A Landau-level droplet of eight bosons at L = 19 with contact repulsion: bounds from smaller clusters

Eight bosons in the plane are restricted to one Landau level, with orbitals of angular momentum 0, 1, 2, … and total angular momentum L = 19, which leaves 352 states. A pair of relative angular momentum m (even) has the energy V_m = 1 at m = 0 and 0 beyond. Bound the least interaction energy E.

Bounds are rounded outwards (lower ones down, upper ones up), the certificate's constant down, and the first term of each S(x) up. Gaps come from the printed numbers.

The energy is Σ V_m n_m, where n_m ≥ 0 is the mean number of pairs with that m, so conditions on the n_m bound it from below. The m of the 28 pairs sum to 8/2 times the part of L that isn't in the centre of mass, so Σ m n_m ≤ 8·19/2 = 76, a mean m ≤ 19/7. That allows n₂ = 28, so it gives only E ≥ 0.

The guiding-centre structure factor at wave number √x is a mean square. Averaged over directions, that says S(x) = 4 exp(x/2) + Σ n_m L_m(x) ≥ 0, with Laguerre's L_m. With the first term rounded up, that optimum has S(1.5) ≈ 8.47 + 28·(−0.875) ≈ −16.0. Imposing it at 19 points up to x = 5 gives 4.03, at n₀ ≈ 4.03, n₂ ≈ 17.70, n₆ ≈ 4.79 and n₈ ≈ 1.49 (rounded afterwards). The rounded certificate is V_m ≥ 0.5218 − 0.0925 m + 0.415 L_m(1.2) + 0.0625 L_m(1.5) for m = 0, 2, …, 18, so E ≥ 28·0.5218 − 0.0925·76 − 0.415·7.29 − 0.0625·8.47 ≥ 4.02. The unrounded certificate, which isn't printed, proves the stronger 4.03.

Clusters give another bound. Let e_k(M) be the least energy of k particles with angular momentum M. Any k of the eight have the same energy per pair as the whole, and a mean internal M ≤ 19(k − 1)/7, so the lower convex hull of e_k over all M ≤ 19 bounds that energy. Only M near the mean are listed, but the hull also takes in the others, bounded by diagonalization or by the hull for k − 1.
k = 3, mean M ≤ 38/7: for M = 1 to 10, e₃ ≥ 3, 1.5, 0.75, 0.75, 0.75, 0, 0, 0, 0, 0. The one internal state at M = 3 has (3 V₀ + 9 V₂)/4. The hull rests on M = 3 and 6, so E ≥ (28/3)·[(4/21)·0.75 + (17/21)·0] ≥ 1.33.
k = 4, mean M ≤ 57/7: for M = 4 to 13, e₄ ≥ 2, 1.9999, 1.3818, 1.3749, 0.6635, 0.6635, 0.6635, 0.6635, 0, 0. The hull rests on M = 8 and 12, so E ≥ (28/6)·[(27/28)·0.6635 + (1/28)·0] ≥ 2.98.
k = 5, mean M ≤ 76/7: for M = 6 to 15, e₅ ≥ 3.7499, 3.547, 2.3764, 2.2579, 1.8005, 1.8005, 1.2296, 1.2296, 1.2296, 0.6294. The hull rests on M = 10 and 12, so E ≥ (28/10)·[(4/7)·1.8005 + (3/7)·1.2296] ≥ 4.35.
k = 6, mean M ≤ 95/7: for M = 9 to 18, e₆ ≥ 4.5863, 3.87, 3.8344, 3.1281, 3.1281, 2.6938, 2.1429, 2.1429, 2.1429, 1.7095. The hull rests on M = 12 and 15, so E ≥ (28/15)·[(10/21)·3.1281 + (11/21)·2.1429] ≥ 4.87.
k = 7, mean M ≤ 114/7: for M = 12 to 19, e₇ ≥ 5.7553, 5.7553, 4.9103, 4.4471, 4.4471, 3.9812, 3.4194, 3.4194. The hull rests on M = 15 and 18, so E ≥ (28/21)·[(4/7)·4.4471 + (3/7)·3.4194] ≥ 5.34.

From above, the best single configuration, in the orbitals 0³ 3⁴ 7¹ (exponents are occupations), has n₀, n₂, …, n₁₄ ≈ 8.86, 11.30, 3.64, 3.08, 0.19, 0.94, 0, 0 and, from all its unrounded n_m, E ≤ 8.86. Diagonalization gives 5.97, 14.41, 2.64, 3.75, 1.13, 0.08, 0.02, 6×10⁻⁵ and E ≤ 5.97, with one unit of L in the centre of mass.
bound | largest matrix | E ≥ | gap/5.97 | time
pairs | 1 | 0.00 | 100% | –
pairs and S(x) | 1 | 4.03 | 32% | 2 ms
k = 3 | 14 | 1.33 | 78% | 10 ms
k = 4 | 39 | 2.98 | 50% | 10 ms
k = 5 | 101 | 4.35 | 27% | 20 ms
k = 6 | 235 | 4.87 | 18% | 50 ms
k = 7 | 300 | 5.34 | 11% | 60 ms

For L = 16 to 21, the best of these methods, rerun at each L, put E in [6.67, 7.06], [6.17, 6.75], [5.73, 5.97], [5.34, 5.97], [4.95, 5.38], [4.55, 5.04]. So it falls strictly on reaching L = 18, where the lowest state can't be a centre-of-mass excitation.